Barta's bound for the XXZ model on a 10-site fragment of the face-centred cubic lattice

For 10 spins 1/2, H = Σ (−SᵢˣSⱼˣ − SᵢʸSⱼʸ + 2 SᵢᶻSⱼᶻ) over 14 bonds: 1–4, 1–5, 2–4, 2–8, 3–5, 3–10, 4–6, 4–8, 4–9, 5–7, 5–9, 5–10, 6–8, 7–10. Bound the lowest energy E with total Sᶻ = 0, and the step from E to the lowest energy with Sᶻ = 1.

Bounds are rounded outwards (lower ones down, upper ones up) unless marked “about”, and the stars' minima are rounded down. Errors and the step's range come from the printed bounds.

Every exchange element is −1/2, though the graph has odd loops, so E ≥ min Hψ/ψ for any ψ > 0 on the 252 configurations with 5 spins down. If a counts antiparallel bonds, ψ = 1 has Hψ/ψ = 7 − 1.5a. As a is at most 11 and averages 14×2×5×5/(10×9) = 70/9, −9.5 ≤ E ≤ −4.666.

Take ψ = tᵃ with t = 1.53. Exchanging an antiparallel bond's spins adds −½t^(the change in a) to the diagonal energy. The worst configuration at each a:
a | configurations | down spins of the worst | Hψ/ψ
11 | 4 | {3,4,5,7,8} | −4 − ½(6t⁻¹ + t⁻² + 4t⁻³) ≥ −6.733
10 | 24 | {1,3,4,7,8} | −3 − ½(2t + 8t⁻¹) ≥ −7.145
9 | 56 | {1,2,3,5,6} | −2 − ½(4t + 1 + 4t⁻¹) ≥ −6.868
8 | 72 | {2,3,5,7,8} | −1 − ½(t³ + t² + 3t + 2t⁻¹ + t⁻²) ≥ −7.124
7 | 56 | {1,2,3,4,9} | −½(t³ + t² + 4t + t⁻¹) ≥ −6.349
6 | 24 | {1,2,3,4,8} | 1 − ½(2t³ + 4t) ≥ −5.642
5 | 4 | {1,2,4,6,9} | 2 − ½(2t³ + t² + 2t⁻¹) ≥ −3.406
4 | 8 | {2,3,4,6,8} | 3 − ½(3t³ + t) ≥ −3.138
2 | 4 | {1,2,4,6,8} | 5 − ½(2t⁵) ≥ −3.385
So E ≥ −7.145. Raising t worsens the row a = 8, and lowering it a = 10. Numerically, those values of a hold 13% and 34% of the true state's weight.

For comparison, a star of d bonds with Sᶻ = m has its lowest level at −Δ/4 − ½√((d+1)²/4 + (Δ² − 1)m²) if |m| ≤ (d − 1)/2, where Δ = 2 is the zz coupling. Its polarized states, at Δd/4, lie higher. H is half the sum of the stars of 2, 3 and 5 bonds around every site, with the minima −0.5 − ½√(1.5² + 3×0.5²), −0.5 − ½√(2² + 3×1²) and −0.5 − ½√(3² + 3×2²), so E ≥ ½(−6×1.367 − 2×1.823 − 2×2.792) = −8.716.

The eigenvector certifies −6.32389 ≤ E ≤ −6.32388. Barta's and Rayleigh's bounds, each optimized, with parameters counted after symmetry and errors relative to that upper end:
  tᵃ (1 parameter): −7.143 (13%) and −6.165 (2.5%)
  a factor per bond (4 parameters): −6.621 (4.7%) and −6.260 (1.0%)
  + pairs at distance 2 (8 parameters): −6.472 (2.3%) and −6.3145 (0.15%)
  + all pairs (10 parameters): −6.411 (1.4%) and −6.3183 (0.088%)
Rayleigh's best t is about 1.698, and at its unrounded value Barta's bound is about −9.1.

With 4 spins down, such functions give [−6.719, −6.6654]. So by them alone the step lies between −6.719 + 6.3183 = −0.4007 and −6.6654 + 6.411 = −0.2544. That sector's eigenvector certifies [−6.66652, −6.66651], and the two eigenvectors narrow the difference to [−0.34264, −0.34262].